Certifying the spin gap of a C₁₄H₁₄ dication with one hexagon in the Hubbard model

The neutral parent is C₁₄H₁₄, with the SMILES [CH2]C(=C)C=Cc1cccc(C([CH2])=C)c1. Its 14 carbons, numbered in that order, have one π orbital each, and the 14 bonds are 1–2–3, 4–5–…–12, 2–4, 6–14, 10–14 and 11–13. The Hamiltonian is H = −t Σ hᵢⱼ + U Σ nᵢ↑nᵢ↓, where hᵢⱼ = Σσ (c†ᵢσ cⱼσ + h.c.) hops along a bond. Here t = 1 and U = 1, so energies are in units of t.

For 12 π electrons in this finite lattice model, E(M) is the lowest energy with Sᶻ = M, that is, with total spin at least M. Is the ground state a singlet, and by what margin?

Bounds are rounded outwards (lower ones down, upper ones up). Gaps and percentages come from the rounded numbers.

The Hückel levels are ±2.270, ±1.911, ±1.642, ±1.225, ±0.833, ±0.550 and 0 (twice), so 12 free electrons close a shell below a gap of 0.550.

Free electrons have −16.86 at M = 0 and −16.31 at M = 1. With the interaction, matrix-product states of bond dimension 200 give E(0) ≤ −14.369 and E(1) ≤ −14.001.

The trial states suggest Δ = E(1) − E(0) ≈ 0.368, but a positive lower bound on Δ needs a lower bound on E(1) above −14.369. We minimize ⟨H⟩ over moments for which ⟨A†B⟩ is a positive semidefinite matrix, and verify the dual solution in interval arithmetic. The sector enters as ⟨A†Z⟩ = 0 for Z = Σnᵢ − 12 and, for M = 1, the total Sᶻ − 1. Moments are averaged over the four permutations of the atoms that preserve H. Rung 0 draws A and B from 1, cᵢσ, nᵢ, nᵢ↑nᵢ↓, cᵢ↑cᵢ↓ and the spins Sᵢ, and each later rung adds a family, all together with adjoints, spin-rotated images and i ↔ j.

rung | added | moments | seconds | E(0) ≥ | E(1) ≥ | Δ ≥ | Δ ≤
0 | – | 498 and 914 | 1 | −16.864 | −16.314 | −1.945 | 2.863
1 | nᵢ↓cᵢ↑ on the 14 atoms | 700 and 1318 | 1.7 | −14.589 | −14.308 | 0.061 | 0.588
2 | Sᶻᵢcⱼ↑ + S⁻ᵢcⱼ↓ on the 14 bonds | 1444 and 2850 | 10 | −14.451 | −14.196 | 0.173 | 0.450

Rung 1 is the first to prove Δ > 0, and the last bracket is 75% as wide as the expected gap. So the ground state is a singlet, and these bounds put every other spin at least 0.173 higher. The differences of each rung's two lower bounds, 0.281 and 0.255 from rung 1 on, are only estimates. At rung 1, a rotation-invariant mixture with only ⟨S²⟩ ≥ 2 has 700 moments and gives E(1) ≥ −14.589, a loss of 0.281.

Some uncertified moments at rung 2, beside the symmetry-averaged trial states', are:

moment | M = 0, optimum | M = 0, trial | M = 1, optimum | M = 1, trial
⟨Sᶻ₁⟩ | 0.000 | 0.000 | 0.218 | 0.038
⟨Sᶻ₂⟩ | 0.000 | 0.000 | −0.006 | −0.001
⟨Sᶻ₄⟩ | 0.000 | 0.000 | 0.112 | 0.138
⟨Sᶻ₅⟩ | 0.000 | 0.000 | 0.070 | 0.064
⟨Sᶻ₆⟩ | 0.000 | 0.000 | 0.029 | 0.040
⟨Sᶻ₇⟩ | 0.000 | 0.000 | 0.054 | 0.062
⟨Sᶻ₈⟩ | 0.000 | 0.000 | 0.001 | −0.008
⟨Sᶻ₉⟩ | 0.000 | 0.000 | 0.066 | 0.083
⟨h₁₂⟩ | 1.253 | 1.262 | 1.177 | 1.222
⟨h₂₄⟩ | 0.835 | 0.810 | 0.953 | 0.890
⟨h₄₅⟩ | 1.575 | 1.631 | 1.274 | 1.268
⟨h₅₆⟩ | 0.884 | 0.839 | 1.052 | 1.064
⟨h₆₇⟩ | 1.159 | 1.186 | 1.031 | 0.991
⟨h₆,₁₄⟩ | 1.187 | 1.210 | 1.078 | 1.088
⟨h₇₈⟩ | 1.333 | 1.332 | 1.355 | 1.385
⟨h₈₉⟩ | 1.304 | 1.315 | 1.260 | 1.254